Certifying the spin gap of a C₁₂H₁₂ hydrocarbon with one hexagon in the Pariser–Parr–Pople model

The molecule is C₁₂H₁₂, with the SMILES C=CC=C1C=CC=CC1=CC=C. Its 12 carbons, numbered in that order, have one π orbital each, and the 12 bonds are 1–2–…–12 and 4–9. The Hamiltonian is H = −Σ tᵢⱼhᵢⱼ + U Σ nᵢ↑nᵢ↓ + Σ Vᵢⱼ(nᵢ − 1)(nⱼ − 1), where hᵢⱼ = Σσ (c†ᵢσ cⱼσ + h.c.) hops along a bond. The hopping tᵢⱼ is 2.2 eV on 2–3, 4–5, 4–9, 6–7, 8–9 and 10–11, and 2.6 eV on the other bonds, with U = 11.26 eV. The geometry is idealized as flat, with bonds of 1.4 Å, regular rings, radial bonds from the rings and 120° angles in the chains; 1–2–3–4, 2–3–4–9, 4–9–10–11 and 9–10–11–12 are trans. The last sum has each pair of atoms once. At r Å apart, Vᵢⱼ is Ohno's form U/√(1 + (Ur/14.4)²) rounded to 0.01 eV, which at the shortest distances gives 7.59 eV at 1.40 Å, 5.25 eV at 2.425 Å and 4.68 eV at 2.80 Å.

For 12 π electrons in this finite lattice model, E(S) is the lowest energy with total spin S. Which spin lies lowest, and by how much?

Bounds are rounded outwards (lower ones down, upper ones up). Gaps and percentages come from the rounded numbers.

The Hückel levels are ±5.343, ±3.863, ±3.668, ±2.513, ±2.432 and ±0.668 eV, so 12 free electrons close a shell below a gap of 1.336 eV. Atom by atom, the frontier orbitals are (0.39, 0.10, −0.43, −0.19, 0.25, 0.23, −0.23, −0.25, 0.19, 0.43, −0.10, −0.39) at −0.668 eV and (0.39, −0.10, −0.43, 0.19, 0.25, −0.23, −0.23, 0.25, 0.19, −0.43, −0.10, 0.39) at 0.668 eV. Atoms 1, 3, 5, 7, 9 and 11 form one sublattice, against six in the other, so Ovchinnikov's rule suggests S = 0. The table has the first four of the seven possible spins.

S | multiplets | free electrons | E(S) ≤ (Lanczos vector)
0 | 226,512 | −36.97 | −26.553
1 | 382,239 | −35.64 | −25.442
2 | 196,625 | −30.77 | −21.680
3 | 44,044 | −25.75 | −17.578

The trial states suggest Δ = E(1) − E(0) ≈ 1.111 eV, but a positive lower bound on Δ needs a lower bound on E(1) above −26.553 eV. We minimize ⟨H⟩ over moments for which ⟨A†B⟩ is a positive semidefinite matrix, and verify the dual solution in interval arithmetic. The sector enters as ⟨A†Z⟩ = 0 for Z = Σnᵢ − 12 and the total Sᶻ − S and S⁺, which annihilate a multiplet's top state. Moments are averaged over particle–hole conjugation and the symmetry (1↔12, 2↔11, 3↔10, 4↔9, 5↔8, 6↔7). Rung 0 draws A and B from 1, cᵢσ, nᵢ, nᵢ↑nᵢ↓, cᵢ↑cᵢ↓ and the spins Sᵢ, and each later rung adds a family, all together with adjoints, spin-rotated images and i ↔ j.

rung | added | moments | seconds | E(0) ≥ | E(1) ≥ | Δ ≥ | Δ ≤
0 | – | 171 and 294 | 0.2 | −36.974 | −35.639 | −9.086 | 11.532
1 | nᵢ↓cᵢ↑ on the 12 atoms | 222 and 396 | 0.3 | −31.479 | −30.391 | −3.838 | 6.037
2 | c†ᵢσ cⱼσ′ and cᵢσ cⱼσ′ on the 12 bonds | 477 and 985 | 2.0 | −28.057 | −26.768 | −0.215 | 2.615
3 | Sᶻᵢcⱼ↑ + S⁻ᵢcⱼ↓ on the 12 bonds | 654 and 1334 | 3.5 | −27.610 | −26.542 | 0.011 | 2.168
4 | nᵢcⱼ↑ on the 12 bonds | 935 and 1898 | 11 | −27.249 | −26.206 | 0.347 | 1.807
5 | c†ⱼ↓cᵢ↑cᵢ↓ on the 12 bonds | 1320 and 2670 | 21 | −27.122 | −26.087 | 0.466 | 1.680

Rung 3 is the first to prove Δ > 0, and the last bracket is 109% as wide as the expected gap. For the other spins, rung 2 without the condition on S⁺ gives E(S) ≥ −23.445 eV for all S ≥ 2. So the ground state is a singlet, as the sublattice count suggested, and these bounds put every other spin at least 0.466 eV higher. The differences of each rung's two lower bounds, 1.088, 1.289, 1.068, 1.043 and 1.035 eV from rung 1 on, are only estimates. At rung 4, a rotation-invariant mixture with only ⟨S²⟩ ≥ 2 has 935 moments and gives E(1) ≥ −27.113 eV, a loss of 0.907 eV. Keeping Sᶻ = 1 but dropping the condition on S⁺ gives −26.208 eV, a loss of 0.002 eV.

Some uncertified moments at rung 5, beside the symmetry-averaged trial states', are:

moment | S = 0, optimum | S = 0, trial | S = 1, optimum | S = 1, trial
⟨Sᶻ₁⟩ | 0.000 | 0.000 | 0.178 | 0.187
⟨Sᶻ₂⟩ | 0.000 | 0.000 | −0.033 | −0.053
⟨Sᶻ₃⟩ | 0.000 | 0.000 | 0.217 | 0.258
⟨Sᶻ₄⟩ | 0.000 | 0.000 | 0.024 | 0.015
⟨Sᶻ₅⟩ | 0.000 | 0.000 | 0.065 | 0.054
⟨Sᶻ₆⟩ | 0.000 | 0.000 | 0.049 | 0.039
⟨h₁₂⟩ | 1.664 | 1.735 | 1.516 | 1.554
⟨h₂₃⟩ | 0.835 | 0.732 | 1.006 | 0.986
⟨h₃₄⟩ | 1.373 | 1.463 | 1.013 | 0.931
⟨h₄₅⟩ | 0.863 | 0.759 | 1.061 | 1.072
⟨h₄₉⟩ | 0.811 | 0.735 | 0.977 | 1.015
⟨h₅₆⟩ | 1.538 | 1.619 | 1.329 | 1.362
⟨h₆₇⟩ | 0.900 | 0.815 | 1.100 | 1.113
electrons per orbital at −2.432 | 1.914 | 1.911 | 1.879 | 1.904
electrons per orbital at −0.668 | 1.674 | 1.782 | 1.075 | 1.049
electrons per orbital at 0.668 | 0.326 | 0.218 | 0.925 | 0.951
electrons per orbital at 2.432 | 0.086 | 0.089 | 0.121 | 0.096